A strict-correlation bound on the ground state of three electrons hopping on 5 sites of a simple cubic lattice

A finite lattice model has three spin-½ electrons, at most two per site. The sites are A (0,1,0), B (0,0,1), C (0,1,1), D (1,1,1), E (0,2,1). The Coulomb pair energy 100/r is rounded to w = 100, 71, 50 at squared distances r² = 1, 2, 4. A pair on one site has w = 200. An attraction −w to each of D and E (−200 on the site itself) gives the rounded site energies v = A −142, B −121, C −200, D −271, E −271. With n_i counting the particles on site i, the Hamiltonian is Ĥ = T + Σ v_i n_i + W, where W is the total repulsion and T hops with amplitude −t = −30 along the bonds AC, BC, CD, CE. E₀ is its lowest eigenvalue.

Bounds are rounded outwards (lower ones down, upper ones up). Gaps come from the printed numbers.

The pair energies are
    A   B   C   D   E
A 200  71 100  71  71
B     200 100  71  50
C         200 100 100
D             200  71
E                 200

Upper bounds. Without hopping, a best configuration (list of occupied sites) is ADE, with repulsion 71 + 71 + 71 = 213 and site energy −684, so E₀ ≤ −471. A trial vector from diagonalizing 50 states of least |S_z| gives E₀ ≤ −549.06, with ⟨n⟩ = A 0.12, B 0.11, C 0.57, D 1.10, E 1.10. Gaps are relative to the 78.06 that hopping gains.

Lower bounds. For any potential u, Ĥ = (T + Σ (v_i + u_i) n_i) + (W − Σ u_i n_i). The first part describes free fermions, and is at least the sum of its lowest filled levels, which are rounded down here. The second is classical, and is at least its minimum over the 30 configurations.
1. Take u = 0. The filled levels sum to −2·293.01 − 271.00 = −857.02. The classical minimum is 192, at ABE (tied with BDE). So E₀ ≥ −665.02 (gap 149%).
2. Take u = −v, which leaves bare hopping. The filled levels sum to −2·60.00 + 0.00 = −120.00. The classical minimum is 213 − 684 = −471, at ADE (tied with BDE, CDE, DDE and DEE). So E₀ ≥ −591.00 (gap 54%).
3. Take the mean field of the trial occupations, Σ_{j≠i} w_ij ⟨n_j⟩ + 100⟨n_i⟩, rounded and shifted: u = (23, 0, 90, 51, 49). The filled levels sum to −2·237.17 − 220.95 = −695.29. The classical minimum is 271 − 190 = 81, at CDE. So E₀ ≥ −614.29 (gap 84%).
4. Maximize over u, which is Kohn–Sham theory with the strictly correlated functional, and round: u = (21, 0, 79, 113, 113). The filled levels sum to −2·194.62 − 158.00 = −547.24. The classical minimum is 213 − 247 = −34, at ADE (tied with BDE and CDE). So E₀ ≥ −581.24 (gap 41%).

Before u is rounded, mixtures of the free ground states and of the classical minima share one density, A 0.12, B 0.12, C 0.75, D 1.00, E 1.00 (uncertified; rounding makes them total 2.99). The determinant of the filled levels is itself a trial state, with energy at most −521.3. The gap of 32.18 has two sources: the trial vector lies 14.51 above step 4's sum of levels and 17.67 above its classical minimum. Eight of the vector's likeliest configurations are
configuration | repulsion W | Σu | W − Σu above its minimum | probability
CDE | 100 + 100 + 71 = 271 | 305 | 0 | 0.481
DDE | 200 + 71 + 71 = 342 | 339 | 37 | 0.126
DEE | 71 + 71 + 200 = 342 | 339 | 37 | 0.125
ADE | 71 + 71 + 71 = 213 | 247 | 0 | 0.104
BDE | 71 + 50 + 71 = 192 | 226 | 0 | 0.102
CCE | 200 + 100 + 100 = 400 | 271 | 163 | 0.015
CCD | 200 + 100 + 100 = 400 | 271 | 163 | 0.014
ACE | 100 + 71 + 100 = 271 | 213 | 92 | 0.0056

Changing the hopping, with u optimized anew and each gap relative to that hopping's gain:
t | E₀ ≥, with u = 0 | E₀ ≥, best u | E₀ ≤ | gap
2 | −621.3 | −478.35 | −475.52 | 63%
5 | −622.5 | −489.38 | −482.49 | 60%
20 | −642.1 | −544.49 | −520.69 | 48%
30 | −665.1 | −581.24 | −549.06 | 41%
50 | −724.6 | −654.72 | −611.71 | 31%
200 | −1292.5 | −1221.16 | −1176.20 | 6.4%